Zero-point energy of ²⁸Si¹⁴N⁺ from local energies

The ³Π state of ²⁸Si¹⁴N⁺, not rotating and with electron spin ignored, is modelled in cm⁻¹ on the whole line by

H = −13.17 d²/dx² + V, V = 16600y² + 5000y³ + 1800y⁴, y = 1 − e⁻ˣ < 1.

Here x = 2.7(r − 1.671) for a bond length r in Å, and the reduced mass 9.3321 u gives the kinetic coefficient K = 13.17. V was fitted to B3LYP/def2-TZVPP energies from 1.46 to 2.04 Å (rms error 10 cm⁻¹ about its unrounded minimum) and made to keep a single well outside that range; the rounded numbers define H.

Enclose the lowest eigenvalue E₀, and test the spectroscopic formulas for ²⁸Si¹⁴N⁺ against it. All claims are about this model, not about experiment.

Bounds, including any figure marked "at least", are rounded outwards (lower ones down, upper ones up). Slacks and percentages come from the printed numbers.

Expanding, V = 16600(x² − 0.6988x³ + 0.24x⁴ + …). Perturbation theory then gives levels Y₀₀ + ωₑ(v + ½) − ωₑxₑ(v + ½)², with ωₑ = 2√(13.17·16600) = 935.1406, ωₑxₑ = 7.3179 and Dunham's constant Y₀₀ = −0.2217.

A Morse curve D(y − η)² has levels (2v + 1)√(KD)(1 − η) − K(v + ½)². With D = 13235 and η = −0.00563, V minus that curve is about −0.4195 − 149y + 3365y² + 5000y³ + 1800y⁴, which is at least −2.02 (lowest at y = 0.021). So

E₀ ≥ √(13.17·13235)·1.00563 − 13.17/4 − 2.02 ≥ 414.5.

For A = d/dx + W(y), H = K A†A + U with U = V − KW² + K(1 − y)dW/dy, so E₀ ≥ min U. A linear W repeats the Morse comparison. A term wy² in W would cancel the 5000y³ at w ≈ 5.35, and keeps U bounded below for |w| < √(1800/13.17) = 11.7. Take

W = −0.3495 + 35.45y + 5.31y²,
U ≈ 465.268 − 0.6644y − 41.75y² + 41.77y³ + 1429y⁴.

U has minima 464.965 at y = −0.129 and 464.953 at y = 0.115, so E₀ ≥ 464.95. That removes 99% of the Morse bound's slack. It is still 0.58 under the best upper bound below, 465.533571. In an uncertified grid solution the discarded K⟨A†A⟩ accounts for 0.0022 cm⁻¹, and the rest is the mean of U above the bound.

From above, take φ = exp(−35.22x − 35.5e⁻ˣ). Integrating by parts, 71⟨yⁿ⁺¹⟩ = (0.56 − n)⟨yⁿ⟩ + n⟨yⁿ⁻¹⟩, so ⟨y⟩ = 0.007887, ⟨y²⟩ = 0.0140356, ⟨y³⟩ = −6.25×10⁻⁵ and ⟨y⁴⟩ = 0.0005952. The kinetic energy is 13.17·35.22/2, and

E₀ ≤ ⟨H⟩ ≈ 231.924 + 232.991 − 0.312 + 1.071, at most 465.68.

The local energy Hφ/φ ≈ 466.5 − 205.7y + 2.507y² + 5000y³ + 1800y⁴ has variance σ² = 396.97. Also V ≥ 13440(y + 0.017)² − 19, which puts E₁ above 1234. Temple's inequality, E₀ ≥ ⟨H⟩ − σ²/(E₁ − ⟨H⟩), then lowers ⟨H⟩ by 396.97/(1234 − 465.68) ≈ 0.517, to E₀ ≥ 465.15.

Now multiply φ by a polynomial F(y). Any positive ψ gives Barta's bound E₀ ≥ min Hψ/ψ, which is the factorization with W = −ψ′/ψ; a linear program chooses F for it. Temple's bound uses the F of lowest energy (Ritz's). Each slack is the distance below 465.533571, relative to the anharmonic shift |E₀ − ωₑ/2| = 2.04.

degree ≤ | Barta | slack | Temple | slack | Ritz (upper) | time
0 | −10397.6 | 533000% | 465.15 | 19% | 465.68 | 300 ms
2 | −2239.7 | 133000% | 465.18 | 17% | 465.67 | 400 ms
4 | 449.3 | 796% | 465.5308 | 0.14% | 465.53405 | 500 ms
6 | 465.20 | 16% | 465.533515 | 0.0027% | 465.533579 | 1.2 s
8 | 465.522 | 0.57% | 465.533567 | 0.00020% | 465.533571 | 1.5 s

Barta's certificate for degree ≤ 6 is F = 1 + 0.07106y + 0.0626y² − 1.7453y³ − 1.77y⁴ − 0.58y⁵ + 3.15y⁶. Its local energy dips to 5044 at y = −1.778, 465.212 at y = −0.270, 465.204 at y = −0.044, 465.203 at y = 0.152, 963 at y = 0.853 and 7052 at y = 0.992, while φ has an rms width of 0.12 in y. Sturm's theorem shows that neither F nor (H − 465.2)(Fφ)/φ has a root with y ≤ 1.

Barta's bound passes Temple's for φ alone at degree 6. For ²⁸Si¹⁴N⁺ the best enclosure is 465.533567 ≤ E₀ ≤ 465.533571 cm⁻¹. Hence ωₑ/2 = 467.57 is too high by at least 2.0, ωₑ/2 − ωₑxₑ/4 = 465.741 is too high by at least 0.20 and ωₑ/2 − ωₑxₑ/4 + Y₀₀ = 465.5191 is too low by at least 0.014.

Gaps and ratios use the printed bounds unless stated. Intermediate decimals and uncertified values are each rounded from full precision. The final lower bound is the table's at degree 8, and the worked certificates are lower rungs.